The order of the levels of a Coulomb potential with core polarization

In the continuum in three dimensions, H = −½∇² + V(r) in atomic units, with V(r) = −1/r − 0.5/(r² + 1)². A level's label starts with its number of radial nodes plus ℓ + 1. In what order do the lowest levels come, and how short a proof does each step have?

Bounds are rounded outwards (lower ones down, upper ones up), and each staircase's heights away from the curve that it bounds, sometimes with an extra margin. Gaps between levels come from the printed numbers.

At a fixed energy ε, w = √r times the radial function obeys w″ = Qw in the variable ln r, with Q = (ℓ + ½)² + 2r²(V − ε). By Sturm's theorem its zeros count the sector's levels below ε, and raising Q can only remove zeros. So a staircase above Q can prove that one level is below ε, and a staircase below Q that the next is above. The table lists consecutive levels from a validated integration, with the running number of states, not counting spin. It then gives the gap to the next level, between the middles of their intervals and relative to the lower one's binding energy, a separating ε, and the fewest steps found for the two staircases, with at most 60 each and round radii.

level | E between | states | gap | ε | steps
1s | −0.6221 and −0.6220 | 1 | 78% | −0.3 | 5 + 4
2s | −0.13625 and −0.13624 | 2 | 4.2% | – | none found
2p | −0.13056 and −0.13055 | 5 | 55% | −0.09 | 5 + 7
3s | −0.05868 and −0.05867 | 6 | 2.6% | – | none found
3p | −0.05713 and −0.05712 | 9 | 2.3% | – | none found
3d | −0.05579 and −0.05578 | 14 | 42% | −0.049 | 9 + 7
4s | −0.032534 and −0.032533 | 15 | 1.9% | – | none found
4p | −0.031905 and −0.031904 | 18 | 1.7% | – | none found
4d | −0.031354 and −0.031353 | 23 | – | – | –

On a step of height ±k², let a be k times its length in ln r. Then y = w′/w becomes k(y + k tanh a)/(k + y tanh a) for +k², and k(y − k tan a)/(k + y tan a) for −k². A finite first step starts w at y = k, and the last step adds a zero if it's entered with y < −k. A wall is an infinitely high step, which starts w at zero or ends the count. Each row gives the radius where a step ends, its height (proved in interval arithmetic), a, the new y and the zeros so far. The proof itself uses unrounded a and y.

For 1s < −0.3, Q = 0.25 − 2r + 0.6r² − r²/(1 + r²)², and a staircase above Q must give at least one zero:
r | height | a | y | zeros
0.31 | 0.26 | – | 0.5099 | 0
0.68 | −0.39 | 0.4906 | 0.1228 | 0
2.55 | −1.04 | 1.348 | −2.858 | 0
5 | 5.22 | 1.538 | 5.505 | 1
∞ | wall | – | – | 1

For 2s > −0.3, Q = 0.25 − 2r + 0.6r² − r²/(1 + r²)², and a staircase below Q must give at most one zero:
r | height | a | y | zeros
0.093 | 0.06 | – | 0.2449 | 0
0.34 | −0.46 | 0.8792 | −0.3998 | 0
4 | −1.62 | 3.138 | −0.3942 | 1
∞ | 1.79 | – | k ≈ 1.338 | 1

For 2p < −0.09, Q = 2.25 − 2r + 0.18r² − r²/(1 + r²)², and a staircase above Q must give at least one zero:
r | height | a | y | zeros
1.6 | 2.26 | – | 1.503 | 0
3 | −0.69 | 0.5222 | 0.5023 | 0
8 | −2.21 | 1.458 | −3.170 | 0
12.5 | 5.37 | 1.034 | 22.52 | 1
∞ | wall | – | – | 1

For 3s > −0.09, Q = 0.25 − 2r + 0.18r² − r²/(1 + r²)², and a staircase below Q must give at most two zeros:
r | height | a | y | zeros
0.096 | 0.05 | – | 0.2236 | 0
0.295 | −0.4 | 0.7100 | −0.2454 | 0
0.64 | −1.17 | 0.8377 | −1.934 | 0
2.4 | −3.64 | 2.522 | −0.3322 | 1
10 | −5.34 | 3.298 | −0.7123 | 2
13.5 | −1.77 | 0.3993 | −1.645 | 2
∞ | 6.04 | – | k ≈ 2.458 | 2

For 3d < −0.049, Q = 6.25 − 2r + 0.098r² − r²/(1 + r²)², and a staircase above Q must give at least one zero:
r | height | a | y | zeros
2.8 | 6.26 | – | 2.502 | 0
4.4 | 1.32 | 0.5193 | 1.496 | 0
5.8 | −0.69 | 0.2295 | 0.9164 | 0
7.4 | −2.08 | 0.3514 | 0.3145 | 0
13 | −3.19 | 1.006 | −1.961 | 0
15.5 | −1.2 | 0.1927 | −3.342 | 0
19 | 3.63 | 0.3879 | −7.502 | 0
29 | 30.67 | 2.342 | 6.262 | 1
∞ | wall | – | – | 1

For 4s > −0.049, Q = 0.25 − 2r + 0.098r² − r²/(1 + r²)², and a staircase below Q must give at most three zeros:
r | height | a | y | zeros
0.1 | 0.04 | – | 0.2000 | 0
0.3 | −0.42 | 0.7120 | −0.2837 | 0
0.66 | −1.24 | 0.8780 | −2.345 | 0
2.75 | −4.62 | 3.067 | −2.022 | 1
17.5 | −9.97 | 5.843 | −0.4116 | 3
23 | −4.75 | 0.5956 | −2.166 | 3
∞ | 6.08 | – | k ≈ 2.466 | 3